Quantum Max Cut on a triangulated polyhedron with 12 vertices, with weights

On 12 qubits, hᵢⱼ = (1 − SWAPᵢⱼ)/2 projects on a singlet. Bound the top eigenvalue λ of Σ w hᵢⱼ over the 30 edges:
w = 3 on 1–2, 4–6, 9–10
w = 2 on 1–3, 1–5, 2–11, 2–12, 3–4, 3–5, 4–5, 6–7, 6–8, 7–8, 7–9, 8–9, 10–11, 10–12, 11–12
w = 1 on 1–12, 2–3, 3–7, 3–11, 4–7, 5–6, 5–8, 5–12, 7–11, 8–10, 8–12, 9–11

Bounds are rounded outwards (lower ones down, upper ones up). Percentages come from the printed bounds, and the share of λ that the matching achieves is rounded down.

Any state's score bounds λ from below. A maximum cut, {1,4,8,9,11,12} | {2,3,5,6,7,10}, misses 1–12, 2–3, 3–5, 3–7, 5–6, 6–7, 8–9, 8–12, 9–11, 11–12, and scores 37/2 as a product state. Singlets on the matching 1–2, 3–5, 4–6, 7–8, 9–10, 11–12 leave 1/4 on the other edges, and score 15 + 36/4 = 24.

From above, a star of d edges has Σh ≤ (d+1)/2, so the positive parts of 2⟨h⟩ − 1 form a fractional matching. Its dual, yᵢ + yⱼ ≥ w with y = 2 on {1,4,5,10} and 1 on {2,6,7,8,9,11,12} (0 elsewhere), gives λ ≤ (51 + 15)/2 = 33.

Squares of Hermitian operators are nonnegative, and expand by h² = h and {hᵢⱼ, hᵢₖ} = (hᵢⱼ + hᵢₖ − hⱼₖ)/2. Images are under the 6 symmetries generated by (1 2)(3 12)(4 10)(5 11)(6 9)(7 8) and (1 4)(2 6)(3 5)(7 12)(8 11)(9 10).
  (5 − 3(h₁,₂ + h₁,₅) − 2h₁,₃ − h₁,₁₂)² = 25 − 12(h₁,₂ + h₁,₅) − 9h₁,₃ − 5h₁,₁₂ − 3(h₂,₃ + h₃,₅) − 4.5h₂,₅ − 1.5(h₂,₁₂ + h₅,₁₂) − h₃,₁₂, weight 18, 6 images
  (6 − 4h₁,₂ − 3(h₁,₃ + h₁,₅) − h₁,₁₂)² = 36 − 18h₁,₂ − 15(h₁,₃ + h₁,₅) − 6(h₁,₁₂ + h₂,₃ + h₂,₅) − 2h₂,₁₂ − 4.5h₃,₅ − 1.5(h₃,₁₂ + h₅,₁₂), weight 14, 6 images
  (3 − 2(h₁,₃ + h₁,₅ + h₃,₅))² = 9 − 6(h₁,₃ + h₁,₅ + h₃,₅), weight 33, 6 images
  (3 − 2(h₃,₇ + h₃,₁₁ + h₇,₁₁))² = 9 − 6(h₃,₇ + h₃,₁₁ + h₇,₁₁), weight 44, 2 images
The weighted sum is ≥ 0, with constant 6×18×25 + 6×14×36 + 6×33×9 + 2×44×9 = 8298. Dropping non-edges, each coefficient of −h should reach 312w:
  1–2, 4–6, 9–10: 2×18×12 + 2×14×18 = 936
  1–3, 2–12, 4–5, 6–7, 8–9, 10–11: 18×9 + 18×1.5 + 14×15 + 14×2 + 33×6 = 625
  1–5, 2–11, 3–4, 6–8, 7–9, 10–12: 18×12 + 14×15 + 33×6 = 624
  1–12, 2–3, 4–7, 5–6, 8–10, 9–11: 18×5 + 18×3 + 2×14×6 = 312
  3–5, 7–8, 11–12: 2×18×3 + 2×14×4.5 + 2×33×6 = 630
  3–7, 3–11, 5–8, 5–12, 7–11, 8–12: 18×1.5 + 14×1.5 + 44×6 = 312
So λ ≤ 8298/312 < 26.5962.

Diagonalization certifies 25.1769 ≤ λ ≤ 25.1770. Measured from the lower end, the stars are 31% off and these squares 5.6%. At level k of a hierarchy, a semidefinite program finds the best sum of squares of degree-k polynomials in Paulis or swaps:
  Pauli level 1 (14 moments): λ ≤ 33.2030, 32% off
  swap level 1 (284 moments, 0.1 s): λ ≤ 25.6935, 2.1% off
  Pauli level 2 (284 moments, 0.2 s): λ ≤ 25.3725, 0.78% off

Uncertified ⟨h⟩ at swap level 1 (in brackets, the top eigenstate), for one edge of each symmetry class: 0.78 (0.83) on 1–2, 0.41 (0.29) on 1–3, 0.54 (0.50) on 1–5, 0.25 (0.32) on 1–12, 0.48 (0.61) on 3–5, 0.46 (0.43) on 3–7.

Total spin 6 scores 0. For each lower total spin S, the top eigenvalue, and its bound from swap level 1 with ⟨hS²⟩ = S(S+1)⟨h⟩ imposed:
  S = 5, irrep [11,1], dimension 12 − 1 = 11: x/2 ≈ 6.524, where x⁴ − 36x³ + 457x² − 2360x + 3975 = 0; bound 7.080
  S = 4, irrep [10,2], dimension 66 − 12 = 54: 12.502; bound 13.431
  S = 3, irrep [9,3], dimension 220 − 66 = 154: 17.796; bound 18.555
  S = 2, irrep [8,4], dimension 495 − 220 = 275: 21.530; bound 22.184
  S = 1, irrep [7,5], dimension 792 − 495 = 297: 23.914; bound 24.582
  S = 0, irrep [6,6], dimension 924 − 792 = 132: 25.177; bound 25.688
Only S = 0 has a bound reaching λ.

By the printed squares alone, the matching achieves 24/26.5962 ≥ 90.2% of λ.